Bounds on ground-state correlations in the Hubbard model on the square tube at n = 1/4

Spin-½ electrons move on an infinite one-dimensional lattice with sites A, B, C and D in each cell. Each cell's bonds, with the far end's cell offset in brackets, are of two types:
  α (legs): A–A(1), B–B(1), C–C(1), D–D(1), with t = 1
  β (rungs): A–B, A–D, B–C, C–D, with t = 0.7
Each site has four bonds.

  H = −Σ_bonds t T_ij + Σ_sites U d_i,

with T_ij = Σ_σ (c†_iσ c_jσ + h.c.), n_i = n_i↑ + n_i↓ and d_i = n_i↑ n_i↓. Here U = 2. There are n = 1/4 electrons per site, or 1 per cell, and e is the ground-state energy per site. What can be proved about ⟨d(A0)⟩ and ⟨T(A0,A1)⟩ and about other local means, in any ground state averaged over the translations and point symmetries of H? Sites are named by position, so B1 is site B of cell 1.

Bounds and proved ranges are rounded outwards (lower ends down, upper ends up), and a tiny safety margin can shift even round values. Percentages and ratios come from the printed numbers.

Averaging also over spin rotations changes none of the means bounded here. The state's expectation values (moments) have the given density, and obey four more kinds of constraint. Minimizing and maximizing a mean over all symmetric moments that do so is a semidefinite program, whose dual certifies the range.

Positivity: ⟨O†O⟩ ≥ 0 for every O on one bond, and for all linear combinations of the following. Operators are taken from windows: those of radius 0 to 3, counted in bonds, around the sites A0 A1 A2 hold 3, 11, 20 and 28 sites. The largest supplies c_i; b_i. That of radius 1 supplies S_i; {n_i, n_i²}; c_i c_i; c†_i c_j; c_i c_j; ñ_i c_j; S_i c_j; c†_i c_j c_j. Here a pair i, j is a bond; ñ_i = n_i − 1; b_iσ = (2n_i,−σ − 1)c_iσ; S is the spin. Adjoints and all spin components are included. These involve 949 moments and give e ≥ −0.6776.

Energy: a ground state lies below every trial state. Uncorrelated sites, filled at random so as to minimize just the on-site terms, have energy 0. A Hartree–Fock state (local spins up to 0.03, a net spin of 0.03 per site) gives e ≤ −0.6512. Matrix-product states of bond dimension 16, 40 and 100 give e ≤ −0.6382, −0.6508 and −0.6553. So the moments' energy is held below −0.6553.

Stationarity: ⟨[H, O]⟩ = 0 for every number-conserving O. A search among O of low degree gave 14 independent equations with no new moments, raising the bound to −0.6755. Examples follow. We write P_ij = c†_i↑ c†_i↓ c_j↓ c_j↑ + h.c., X_ij = Σ_σ (c†_iσ c_jσ + h.c.) n_i,−σ, Y_ij = Σ_σ (c†_iσ c_jσ + h.c.)(n_i,−σ − n_j,−σ)², S_ij = ½ c†_i σ c_j + h.c. (σ being the Pauli matrices) and R_kij = c†_k↑ c†_k↓ (c_i↓ c_j↑ + c_j↓ c_i↑) + h.c.
O = Σ_σ n_i,−σ c†_iσ c_jσ − h.c., with i = B0, j = A0, gives after merging equivalent terms
  2.8⟨d(A0)⟩ − 0.7⟨n(A0) n(B0)⟩ + 2.8⟨S(A0)·S(B0)⟩ + 1.4⟨P(A0,B0)⟩ + ⟨Y(A0,B0)⟩ + 0.7⟨X(A0,C0)⟩ + 2⟨X(A0,B1)⟩ − 0.35⟨n(B0) T(A0,C0)⟩ + 1.4⟨S(B0)·S(A0,C0)⟩ + 0.7⟨R(B0,A0,C0)⟩ − ⟨n(B0) T(A0,B1)⟩ + 4⟨S(B0)·S(A0,B1)⟩ + 2⟨R(B0,A0,B1)⟩ = 0.
From the best trial state's unrounded means these terms are about 0.02458, −0.02805, −0.04900, 0.01813, 0.07809, 0.02398, 0.06022, −0.01511, −0.04537, 0.02402, −0.03567, −0.11928 and 0.06270, with sum −0.00076. Without stationarity, the moments found at the lowest and highest ⟨d(A0)⟩ make it −0.13 and 0.09.
O = Σ_σ n_i,−σ c†_iσ c_jσ − h.c., with i = A2, j = A1, gives after merging equivalent terms
  4⟨d(A1)⟩ − ⟨n(A1) n(A2)⟩ + 4⟨S(A1)·S(A2)⟩ + 2⟨P(A1,A2)⟩ + ⟨Y(A1,A2)⟩ + 1.4⟨X(A1,B2)⟩ + ⟨X(A0,A2)⟩ − 0.7⟨n(A2) T(A1,B2)⟩ + 2.8⟨S(A2)·S(A1,B2)⟩ + 1.4⟨R(A2,A1,B2)⟩ − 0.5⟨n(A2) T(A1,A3)⟩ + 2⟨S(A2)·S(A1,A3)⟩ + ⟨R(A2,A1,A3)⟩ = 0.
From the best trial state's unrounded means these terms are about 0.035, −0.043, −0.054, 0.021, 0.068, 0.042, 0.015, −0.025, −0.083, 0.044, −0.00007, −0.054 and 0.028, with sum −0.006. Without stationarity, the moments found at the lowest and highest ⟨d(A0)⟩ make it −0.07 and 0.12.

Stability: the state is a ground state of H − μN for some chemical potential μ, so ⟨O†[H − μN, O]⟩ ≥ 0. This is imposed for linear combinations of one-site operators from the window of radius 1. Since μ is unknown, they have to conserve N. For Hermitian O it is the sum rule ⟨[O, [H, O]]⟩ ≥ 0:
  O = d(A0) gives 1.4⟨X(A0,B0)⟩ + 2⟨X(A0,A1)⟩ ≥ 0;
  O = n(A0) gives 1.4⟨T(A0,B0)⟩ + 2⟨T(A0,A1)⟩ ≥ 0.

The table has the proved ranges as constraints are added, and then as some are weakened again.
constraints | ⟨d(A0)⟩ | ⟨T(A0,A1)⟩ | seconds
single bonds and energy | 0.0000 to 0.0802 | 0.305 to 0.501 | 0.1
positivity and energy | 0.0000 to 0.0187 | 0.321 to 0.473 | 15
+ stationarity | 0.0009 to 0.0163 | 0.322 to 0.472 | 14
+ stability | 0.0009 to 0.0163 | 0.322 to 0.472 | 16
no energy ceiling | 0.0000 to 0.1251 | −0.060 to 0.492 | 12
no energy ceiling and no stability | 0.0000 to 0.1251 | −0.491 to 0.492 | 12
For ⟨d(A0)⟩, stationarity narrows the range by 18%. With no ceiling it is 8.1 times as wide. For ⟨T(A0,A1)⟩, stationarity narrows the range by 1.3%. With no ceiling it is 3.7 times as wide, and there stability cuts 44% of the range.

With all constraints, the proved ranges are these, beside uncertified values.
mean | bonds apart | proved range | best trial state | mean field
⟨d(A0)⟩ | 0 | 0.0009 to 0.0163 | 0.0088 | 0.0149
⟨T(A0,A1)⟩ | 1 | 0.322 to 0.472 | 0.382 | 0.398
⟨T(A0,B0)⟩ | 1 | 0.276 to 0.497 | 0.415 | 0.405
⟨T(A0,A2)⟩ | 2 | −0.004 to 0.396 | 0.149 | 0.178
⟨T(A0,B1)⟩ | 2 | 0.245 to 0.329 | 0.302 | 0.304
⟨T(B0,D0)⟩ | 2 | 0.053 to 0.497 | 0.333 | 0.310
⟨S(A0)·S(B0)⟩ | 1 | −0.047 to 0.013 | −0.018 | −0.015
⟨S(A0)·S(A1)⟩ | 1 | −0.037 to 0.009 | −0.013 | −0.014
⟨S(B0)·S(D0)⟩ | 2 | −0.097 to 0.084 | −0.013 | −0.008
⟨n(A0) n(B0)⟩ | 1 | 0.009 to 0.101 | 0.040 | 0.042
⟨n(A0) n(A1)⟩ | 1 | 0.004 to 0.080 | 0.043 | 0.042
⟨n(A0) n(A2)⟩ | 2 | 0.000 to 0.143 | 0.060 | 0.058
⟨n(B0) n(D0)⟩ | 2 | 0.000 to 0.162 | 0.050 | 0.050
⟨n(A0) n(B1)⟩ | 2 | 0.000 to 0.125 | 0.051 | 0.051
⟨P(A0,A1)⟩ | 1 | −0.006 to 0.029 | 0.010 | 0.019
⟨P(A0,B0)⟩ | 1 | −0.010 to 0.031 | 0.013 | 0.021

The sign of the spin correlation is left open for ⟨S(A0)·S(B0)⟩, ⟨S(A0)·S(A1)⟩ and ⟨S(B0)·S(D0)⟩. The ranges exclude none of the mean-field values. The energy itself is known to 3.1% of the 0.6553 gained over the uncorrelated sites: −0.6755 ≤ e ≤ −0.6553.